A strict-correlation bound on the ground state of five electrons hopping on 12 sites in a row

A finite lattice model has five spin-polarized electrons, at most one per site. The sites are at A 0, B 1, C 2, D 3, E 4, F 5, G 6, H 7, J 8, K 9, L 10, M 11. The softened Coulomb pair energy 180/(r + 2) is rounded to w = 60, 45, 36, 30, 26, 23, 20, 18, 16, 15, 14 at distances r = 1, 2, 3, 4, 5, 6, 7, 8, 9, 10, 11. A uniform field, adding 6 per unit of the first coordinate, gives the rounded site energies v = A 0, B 6, C 12, D 18, E 24, F 30, G 36, H 42, J 48, K 54, L 60, M 66. With n_i counting the particles on site i, the Hamiltonian is Ĥ = T + Σ v_i n_i + W, where W is the total repulsion and T hops with amplitude −t = −5 along the bonds AB, BC, CD, DE, EF, FG, GH, HJ, JK, KL, LM. E₀ is its lowest eigenvalue.

Bounds are rounded outwards (lower ones down, upper ones up). Gaps come from the printed numbers.

The pair energies are
   B  C  D  E  F  G  H  J  K  L  M
A 60 45 36 30 26 23 20 18 16 15 14
B    60 45 36 30 26 23 20 18 16 15
C       60 45 36 30 26 23 20 18 16
D          60 45 36 30 26 23 20 18
E             60 45 36 30 26 23 20
F                60 45 36 30 26 23
G                   60 45 36 30 26
H                      60 45 36 30
J                         60 45 36
K                            60 45
L                               60

Upper bounds. Without hopping, the best configuration (list of occupied sites) is ABEHM, with repulsion 60 + 30 + 20 + 14 + 36 + 23 + 15 + 36 + 20 + 30 = 284 and site energy 138, so E₀ ≤ 422. A trial vector from diagonalizing 792 states gives E₀ ≤ 402.64, with ⟨n⟩ = A 0.99, B 0.70, C 0.31, D 0.29, E 0.57, F 0.14, G 0.17, H 0.51, J 0.28, K 0.06, L 0.30, M 0.68. Gaps are relative to the 19.36 that hopping gains.

Lower bounds. For any potential u, Ĥ = (T + Σ (v_i + u_i) n_i) + (W − Σ u_i n_i). The first part describes free fermions, and is at least the sum of its lowest filled levels, which are rounded down here. The second is classical, and is at least its minimum over the 792 configurations.
1. Take u = 0. The filled levels sum to −3.32 + 5.25 + 11.90 + 17.99 + 23.99 = 55.81. The classical minimum is 271, at ACFKM (tied with ACGKM). So E₀ ≥ 326.81 (gap 392%).
2. Take u = −v, which leaves bare hopping. The filled levels sum to −9.71 − 8.86 − 7.49 − 5.69 − 3.55 = −35.30. The classical minimum is 284 + 138 = 422, at ABEHM. So E₀ ≥ 386.70 (gap 82%).
3. Take the mean field of the trial occupations, Σ_{j≠i} w_ij ⟨n_j⟩, rounded and shifted: u = (21, 54, 77, 75, 51, 74, 67, 40, 48, 55, 35, 0). The filled levels sum to 20.36 + 59.76 + 65.14 + 72.84 + 79.32 = 297.42. The classical minimum is 346 − 327 = 19, at BCFGK (tied with BCFKL). So E₀ ≥ 316.42 (gap 445%).
4. Maximize over u, which is Kohn–Sham theory with the strictly correlated functional, and round: u = (37, 59, 57, 53, 47, 43, 36, 30, 25, 23, 11, 0). The filled levels sum to 36.11 + 60.72 + 62.18 + 63.27 + 65.28 = 287.56. The classical minimum is 319 − 208 = 111, at ABDGK (tied with 11 others). So E₀ ≥ 398.56 (gap 21%).

Before u is rounded, mixtures of the free ground states and of the classical minima share one density, A 0.99, B 0.61, C 0.40, D 0.33, E 0.43, F 0.25, G 0.30, H 0.40, J 0.25, K 0.09, L 0.33, M 0.63 (uncertified; rounding makes them total 5.01). The determinant of the filled levels is itself a trial state, with energy at most 405.5. The gap of 4.08 has two sources: the trial vector lies 1.47 above step 4's sum of levels and 2.61 above its classical minimum. Eight of the vector's likeliest configurations are
configuration | repulsion W | Σu | W − Σu above its minimum | probability
ABEHM | 284 | 173 | 0 | 0.130
ABEJM | 279 | 168 | 0 | 0.081
ABDHM | 291 | 179 | 1 | 0.075
ACEHM | 282 | 171 | 0 | 0.066
ABEHL | 295 | 184 | 0 | 0.061
ACEJM | 277 | 166 | 0 | 0.044
ABDHL | 301 | 190 | 0 | 0.041
ABEGM | 295 | 179 | 5 | 0.034

Changing the hopping, with u optimized anew and each gap relative to that hopping's gain:
t | E₀ ≥, with u = 0 | E₀ ≥, best u | E₀ ≤ | gap
1 | 330.8 | 419.42 | 420.16 | 40%
3 | 329.5 | 409.61 | 412.40 | 29%
5 | 326.8 | 398.56 | 402.64 | 21%
10 | 314.3 | 369.04 | 374.84 | 12%
30 | 206.4 | 239.86 | 248.08 | 4.7%
100 | −274.9 | −244.15 | −233.58 | 1.6%